Five protons and six neutrons in the 0f7/2 shell with a Gaussian force: bounds on the lowest I = 11/2, T = 1/2 level

Five protons and six neutrons occupy one j = 7/2 orbit, a finite basis of 16 states, as in the simplest model of ⁵¹Mn on a ⁴⁰Ca core. In MeV,
H = −2 n₀ − 1.07 n₁ − 0.53 n₂ − 0.55 n₃ − 0.28 n₄ − 0.56 n₅ − 0.16 n₆ − 1.15 n₇,
where n_J counts the pairs of angular momentum J = 0, …, 7 (isospin 1 for even J, 0 for odd). The pair energies come, scaled and rounded, from an attraction ∝ exp(−r²/μ²) that acts only in even partial waves, with μ = 0.5 in units of the oscillator length. Bound E, the lowest of the ten levels with total spin I = 11/2 and isospin T = 1/2.

Bounds are rounded outwards (lower ones down, upper ones up), and the certificate's collected terms down. Gaps and percentages come from the printed numbers.

⟨H⟩ depends only on the mean n_J ≥ 0, so minimizing it under any conditions that every state obeys bounds E from below. There are 11·10/2 = 55 pairs, so E ≥ 55·(−2) = −110. Written as a sum over pairs, T² fixes Y = n₀ + n₂ + n₄ + n₆ at T(T + 1)/2 + 3·11·9/8 = 75/2. Likewise I² fixes X = 2 n₁ + 6 n₂ + 12 n₃ + 20 n₄ + 30 n₅ + 42 n₆ + 56 n₇ at I(I + 1) + 11·9·j(j + 1) = 143/4 + 6237/4 = 1595. These sum rules give −68.19, at n₀ = 160/7, n₆ = 205/14 and n₇ = 35/2.

The square of the rank-k multipole operator (k = 2, …, 7) can't be negative. Recoupled into pairs, it is G_k = 11 + 2 Σ R_k(J) n_J ≥ 0, with R_k(J) = −8(−1)^J{7/2 7/2 J; 7/2 7/2 k} (a 6j symbol). The isovector one (k ≥ 1) is G′_k = 33 + 2 (Σ_(J even) − 3 Σ_(J odd)) R_k(J) n_J ≥ 0. The five holes form pairs too. In a channel of w = 2J + 1 (singlet) or 3(2J + 1) (triplet) states, reordering the operators counts h_J = n_J + w(1 − 2·11/16) ≥ 0 of them, so n₀ ≥ 9/8, n₁ ≥ 9/8, n₂ ≥ 45/8, n₃ ≥ 21/8, n₄ ≥ 81/8, n₅ ≥ 33/8, n₆ ≥ 117/8 and n₇ ≥ 45/8. The SO(5) quasi-spin Casimir gives n₀ = [(11 − v)(11 − v)/4 + t(t + 1) − 3/4]/8 at seniority v and reduced isospin t. State counting allows (v, t) = (3, 3/2), (3, 1/2) and (5, 1/2), with n₀ = 19/8, 2 and 9/8, so n₀ ≤ 19/8.

Of these 22 inequalities the minimum violates 13. Each step imposes the violated one that raises the bound most. Only the closest runners-up are named, and bounds come from the unrounded minima.
1. Imposing n₀ ≤ 19/8 gives E ≥ −39.34, at n₀ = 19/8, n₂ ≈ 23.90, n₆ = 539/48 and n₇ = 35/2. In its place, G₇ (which was −35) would give −47.55, G′₃ (which was −50) would give −50.67 and G₅ (which was −38) would give −51.89.
2. G′₁ = 33 − (126 n₀ − 354 n₁ + 102 n₂ − 234 n₃ + 46 n₄ − 18 n₅ − 42 n₆ + 294 n₇)/63 is −84.6 there. Imposing G′₁ ≥ 0 gives E ≥ −35.42, at n₀ = 19/8, n₁ ≈ 6.17, n₂ = 937/64, n₆ ≈ 20.48 and n₇ ≈ 11.33. In its place, n₅ ≥ 33/8 would give −35.81, G₇ (which was −16) would give −35.87 and n₃ ≥ 21/8 would give −36.58.
3. G′₇ = 33 − (12870 n₀ + 30030 n₁ + 6006 n₂ + 8190 n₃ + 910 n₄ + 630 n₅ + 30 n₆ + 6 n₇)/6435 is −14.3 there. Imposing G′₇ ≥ 0 gives E ≥ −32.40, at n₀ = 19/8, n₁ ≈ 1.56, n₂ = 937/64, n₃ ≈ 5.66, n₆ ≈ 20.48 and n₇ ≈ 10.28. In its place, n₅ ≥ 33/8 would give −33.15.
4. Imposing n₅ ≥ 33/8 gives E ≥ −32.00, at n₀ = 19/8, n₁ ≈ 2.43, n₂ = 937/64, n₃ ≈ 2.15, n₅ = 33/8, n₆ ≈ 20.48 and n₇ ≈ 8.79. In its place, n₄ ≥ 81/8 would give −32.24.
5. Imposing n₃ ≥ 21/8 gives E ≥ −31.74, at n₀ = 19/8, n₁ ≈ 2.05, n₂ = 937/64, n₃ = 21/8, n₅ = 33/8, n₆ ≈ 20.48 and n₇ ≈ 8.70. In its place, G₃ (which was −14) would give −31.74.
6. Imposing n₄ ≥ 81/8 gives E ≥ −30.67, at n₀ = 19/8, n₁ ≈ 2.045, n₂ = 541/64, n₃ = 21/8, n₄ = 81/8, n₅ = 33/8, n₆ ≈ 16.547 and n₇ ≈ 8.705. In its place, G₃ (which was −13) would give −30.70.
Now all 22 hold, and G′₇ is no longer tight. For a certificate, subtract the conditions with rounded multipliers, collect terms, and give all 55 pairs the lowest coefficient:
H ≥ H − 1.4083 (19/8 − n₀) − 0.046302 G′₁ − 0.55148 h₅ − 0.53481 h₃ − 0.10611 h₄ − 0.84579 (Y − 75/2) − 0.007338 (X − 1595)
≥ 43.3016 − 1.3449 n₀ − 1.3449 n₁ − 1.3449 n₂ − 1.3449 n₃ − 1.3449 n₄ − 1.3449 n₅ − 1.3449 n₆ − 1.3449 n₇
≥ 43.3016 − 55·1.3449 ≥ −30.67.
Leaving out one group at a time, the linear program falls to −31.96 without seniority, to −31.15 without the hole pairs and to −30.95 without the G′_k, and can spare the even-rank G_k or the odd-rank G_k.

Trial states in this sector bound E from above. One of greatest G₂, with n_J ≈ 2.03, 1.80, 7.54, 3.13, 11.47, 4.47, 16.46, 8.11, gives E ≤ −29.37. The best I = 11/2, T = 1/2 vector in 69 determinants (20 ms), with n_J ≈ 2.21, 1.74, 7.34, 3.14, 11.34, 4.66, 16.62, 7.95, gives E ≤ −29.48. The best vector's excess of 1.19 MeV over −30.67 comes from the certificate's terms (multiplier times value in the unrounded state), led by 0.55148·0.537 for h₅ (25%), 0.53481·0.519 for h₃ (23%), 0.046302·5.21 for G′₁ (20%), 1.4083·0.168 for (19/8 − n₀) (20%) and 0.10611·1.21 for h₄ (11%). The other 1% is rounding.

For O of the form a†a†a† (T1) or a†a†a (T2), the three-body terms of O†O + OO† ≥ 0 cancel, which leaves 37 matrix conditions on the n_J, of size ≤ 8. Step 6 violates nine, above all T2 at rank 1/2 and isospin 1/2. That one implies −110 n₀ − 96 n₁ − 7 n₂ + 118 n₃ + 118 n₄ − 14 n₅ − 81 n₆ + 39 n₇ ≥ 0, where step 6 has −71, and this cut alone gives −30.62. With all 37, a minimum (uncertified) has n_J ≈ 2.38, 2.09, 7.58, 2.80, 10.94, 4.25, 16.60, 8.36.
conditions | E ≥ | gap | time
sum rules | −68.19 | 1698% | <1 ms
linear program | −30.67 | 52% | 1 ms
+ T1 | −30.67 | 52% | 20 ms
+ T2 | −30.26 | 34% | 40 ms
Gaps to the upper bound are shares of the 2.28 MeV of binding below −27.20, the mean energy of all T = 1/2 states. So −30.26 ≤ E ≤ −29.48 MeV, with the lower bound from the T2 row, whose own certificate isn't printed.

Adding ⟨H⟩ ≤ −29.48 and extremizing each n_J encloses its mean in the true lowest state.
J | linear program | + T1, T2
0 | 1.53 to 2.38 | 1.78 to 2.38
1 | 1.12 to 3.08 | 1.18 to 2.46
2 | 5.62 to 9.44 | 6.05 to 8.80
3 | 2.62 to 4.31 | 2.62 to 4.22
4 | 10.12 to 14.74 | 10.12 to 13.43
5 | 4.12 to 6.19 | 4.12 to 5.78
6 | 14.67 to 17.80 | 15.48 to 17.38
7 | 7.35 to 8.71 | 7.49 to 8.41
An average state of this isospin has n₀ = 75/56, so the lowest one has at least 1.3 times as many J = 0 pairs.